Order of two Bloch levels at N in a body-centred cubic lattice with space group Im3̄m

A particle in the infinite continuum has H = −∇² + V, with

V = −0.2 C₁
C₁ = cos(x + y) + cos(x − y) + cyclic

Lengths are in units of a/2π and energies of (2πħ/a)²/2m, for a cube of side a. Reciprocal vectors G = (h, j, l) have integer entries with h + j + l even, and |G|² = h² + j² + l².

At Bloch vector k = (1/2, 1/2, 0), sector A is even under (x, y, z) → (y, x, z), and odd under (−y, −x, z) and (−x, −y, −z). Sector B is even under (−y, −x, z), (x, y, −z) and (−x, −y, z). Bound their lowest levels, E_A and E_B, and Δ = E_B − E_A. “+ cyclic” adds the two images, under x → y → z → x, of all the terms before it in its sum.

Bounds are rounded outwards (lower ones down, upper ones up), and each term in a sum's upper bound is rounded up. Percentages, and bounds on Δ for this V, come from the printed numbers.

Term by term, V ≥ v = −(0.2×6) = −1.2.

Sector A has symmetrized waves of kinetic energy 0.5, 2.5, 3.5, …, of which four are needed.

function | kinetic energy t | mean square
f₁ = sin(x/2 + y/2) | 0.5 | 1/2
f₂ = sin(3x/2 − y/2) − sin(x/2 − 3y/2) | 2.5 | 1
f₃ = sin(3x/2 + y/2) cos z + sin(x/2 + 3y/2) cos z | 3.5 | 1/2
f₄ = sin(3x/2 + 3y/2) | 4.5 | 1/2

C₁f₁ = −(1/2) f₁ + (1/2) f₂ + f₃ + (1/2) f₄
Vf₁ = 0.1 f₁ − 0.1 f₂ − 0.2 f₃ − 0.1 f₄

So f₁ has energy θ = 0.5 + 0.1 = 0.6, and squared couplings (after normalization) w₂ = 0.1²×2 = 0.02, w₃ = 0.2² = 0.04 and w₄ = 0.1² = 0.01. Orthogonal to f₁, H ≥ t + v ≥ 2.5 − 1.2 = 1.3. By the Schur complement, any E below 1.3 with Σ w/(t + v − E) ≤ θ − E is a lower bound. At E = 0.546 the sum is 0.02/0.754 + 0.04/1.754 + 0.01/2.754 ≤ 0.0266 + 0.0229 + 0.0037 = 0.0532, and θ − E = 0.054, so E_A ≥ 0.546. Temple's inequality, with variance Σw = 0.07 and the second level at least 1.3, gives 0.6 − 0.07/0.7 ≥ 0.500. V averages −0.1 in f₃, so f₁ + u f₃ has energy (0.6 − 0.4 u + 3.4 u²)/(1 + u²), and u = 0.071 gives E_A ≤ 0.586.

Sector B starts at t = 0.5, 1.5, 2.5, …, of which five are needed.

function | t | mean square
g₁ = cos(x/2 + y/2) | 0.5 | 1/2
g₂ = cos(x/2 − y/2) cos z | 1.5 | 1/4
g₃ = cos(3x/2 − y/2) + cos(x/2 − 3y/2) | 2.5 | 1
g₄ = cos(3x/2 + y/2) cos z + cos(x/2 + 3y/2) cos z | 3.5 | 1/2
g₅ = cos(3x/2 + 3y/2) | 4.5 | 1/2

C₁g₁ = (1/2) g₁ + 2 g₂ + (1/2) g₃ + g₄ + (1/2) g₅
Vg₁ = −0.1 g₁ − 0.4 g₂ − 0.1 g₃ − 0.2 g₄ − 0.1 g₅

Here θ = 0.5 − 0.1 = 0.4, and w₂ = 0.4²/2 = 0.08, w₃ = 0.1²×2 = 0.02, w₄ = 0.2² = 0.04 and w₅ = 0.1² = 0.01. E must stay below 1.5 − 1.2 = 0.3. At E = 0.04 the sum is 0.08/0.26 + 0.02/1.26 + 0.04/2.26 + 0.01/3.26 ≤ 0.308 + 0.016 + 0.018 + 0.004 = 0.346, and θ − E = 0.36, so E_B ≥ 0.04. Temple fails, as 0.3 ≤ θ. V averages −0.1 in g₂, so g₁ + u g₂ has energy (0.4 − 0.4 u + 0.7 u²)/(1 + 0.5 u²), and u = 0.37 gives E_B ≤ 0.33.

So far −0.546 ≤ Δ ≤ −0.216, which already puts B lower. Now let P project on a sector's n functions of least kinetic energy, listed above or not. Ritz's upper bound ignores the rest. Schur's lower bound keeps the couplings to them, but lowers V to −1.2 among them. Aronszajn's lowers W = V + 1.2 ≥ 0 to WP(PWP)⁻¹PW, and also bounds the second level, which Temple's inequality needs.

sector | n | Ritz (upper) | Schur | Aronszajn | Temple | (upper − best lower)/splitting | time
A | 1 | 0.600 | 0.546 | 0.548 | 0.505 | 18% | 5 ms
A | 3 | 0.5745 | 0.5694 | 0.5695 | 0.5674 | 1.7% | 4 ms
A | 7 | 0.57103 | 0.57090 | 0.57090 | 0.57062 | 0.045% | 5 ms
A | 16 | 0.57091738 | 0.57091718 | 0.57091718 | 0.57091619 | 7.0×10⁻⁵% | 5 ms
B | 1 | 0.40 | 0.04 | 0.09 | −0.27 | 108% | 5 ms
B | 3 | 0.309 | 0.274 | 0.276 | 0.241 | 12% | 5 ms
B | 7 | 0.28519 | 0.28439 | 0.28442 | 0.28147 | 0.27% | 5 ms
B | 16 | 0.2845146 | 0.2845125 | 0.2845126 | 0.2844944 | 0.00070% | 5 ms

Hence −0.28640478 ≤ Δ ≤ −0.28640258, and B is lower. Among all the levels at this k (uncertified), E_A is band 2 and E_B is band 1.

First-order perturbation theory gives Δ = −0.2. Second order gives 0.6 − 0.02/2 − 0.04/3 − 0.01/4 ≈ 0.5742 for A, which is provably too high, by about 1.1% of |Δ|. For B it gives 0.4 − 0.08/1 − 0.02/2 − 0.04/3 − 0.01/4 ≈ 0.2942, which is provably too high, by about 3.4% of |Δ|.

With λV in place of V, the two unrounded second-order sums predict Δ ≈ −0.2 λ − 0.08 λ².

λ | predicted | certified Δ
−1 | 0.120 | [0.134, 0.135]
0.25 | −0.0550 | [−0.0552, −0.0551]
0.5 | −0.120 | [−0.122, −0.121]
1 | −0.280 | [−0.287, −0.286]
2 | −0.720 | [−0.721, −0.720]
4 | −2.08 | [−1.67, −1.66]